Temple and Schur bounds for Ni₂Cu₂ as a butterfly

Sites 1, 2 are Ni²⁺ (s = 1); sites 3, 4 are Cu²⁺ (s = 1/2). H = Σ J Sᵢ·Sⱼ over 5 bonds (model values, cm⁻¹):
J = 20 on 1–3, 1–4, 2–3
J = 18 on 2–4
J = 11 on 1–2
Bound E(S), the lowest energy of total spin S, and find the ground state's spin.

Bounds are rounded outwards (lower ones down, upper ones up), and the squared elements w and the terms of Schur's sum are rounded up. Errors and differences come from the printed numbers.

With S(…) summing spins, H is H₀ = 11 S₁·S₂ + 20 S(1,2)·S(3,4) plus V = −2 S₂·S₄. If S(1,2) and S(3,4) have spins a and b, H₀ has Kambe's levels ε = −4.5 a(a+1) − 10 b(b+1) + 10 S(S+1) − 22. Also −2 S₂·S₄ ≥ −2×1×(1/2) = −1.

By Weyl, a sector's nth level is at least its nth ε − 1; ρ is this bound for n = 2. Its first Kambe state has ⟨H⟩ = η ≥ E, where each bond of V adds J × projection factors × the dot product of the groups it joins. V's squared elements w to other states follow from 6j symbols, and only nonzero ones are listed. Temple gives E ≥ η − Σw/(ρ − η) if η < ρ. The Schur complement gives E ≥ L if L < ρ and Σ w/(ε − 1 − L) ≤ η − L.

S = 1, 4 multiplets: (a, b) = (2, 1) at ε = −49, (1, 1) at −31, (0, 1) at −22, (1, 0) at −11.
  η = −49 − 2×(1/2)×(1/2)×(−3) = −47.5, and ρ = −32.
  To (1, 1) at −31: w = 2²×5/48 < 0.4167
  To (1, 0) at −11: w = 2²×5/24 < 0.8334
  Temple: E ≥ −47.5 − 1.2501/15.5 ≥ −47.5807.
  Schur: L = −47.5503 works, as 0.4167/15.5503 + 0.8334/35.5503 ≤ 0.0268 + 0.02345 = 0.05025 ≤ 0.0503.

S = 0, 2 multiplets: (a, b) = (1, 1) at ε = −51, (0, 0) at −22.
  η = −51 − 2×(1/2)×(1/2)×(−2) = −50, and ρ = −23.
  To (0, 0) at −22: w = 2²×1/2 = 2
  Temple: E ≥ −50 − 2/27 ≥ −50.0741.
  Schur: L = −50.0739 works, as 2/27.0739 ≤ 0.07388 ≤ 0.0739.

Diagonalization certifies −47.54864 ≤ E(1) ≤ −47.54863. Errors from that upper end, relative to η − E ≈ −47.5 + 47.54863 = 0.04863, with Schur and Ritz keeping the lowest Kambe states exactly:
  Weyl: ≥ −50 (5041%)
  Temple: ≥ −47.5807 (66%)
  1 state: ≥ −47.5503 (3.4%), ≤ −47.5 (100%)
  2 states: ≥ −47.54938 (1.5%), ≤ −47.5244 (50%)
  3 states: ≥ −47.54932 (1.4%), ≤ −47.5245 (50%)
Second-order perturbation theory, −47.5 − 0.4167/18 − 0.8334/38 ≈ −47.5451, is too high by 7.3% of η − E.

For other spins Weyl gives E(2) ≥ −10 from (2, 1), E(3) ≥ 50 from (2, 1). So S = 0 is lowest, by between −47.54864 + 50 = 2.45136 and −47.54863 + 50.0739 = 2.52527 cm⁻¹.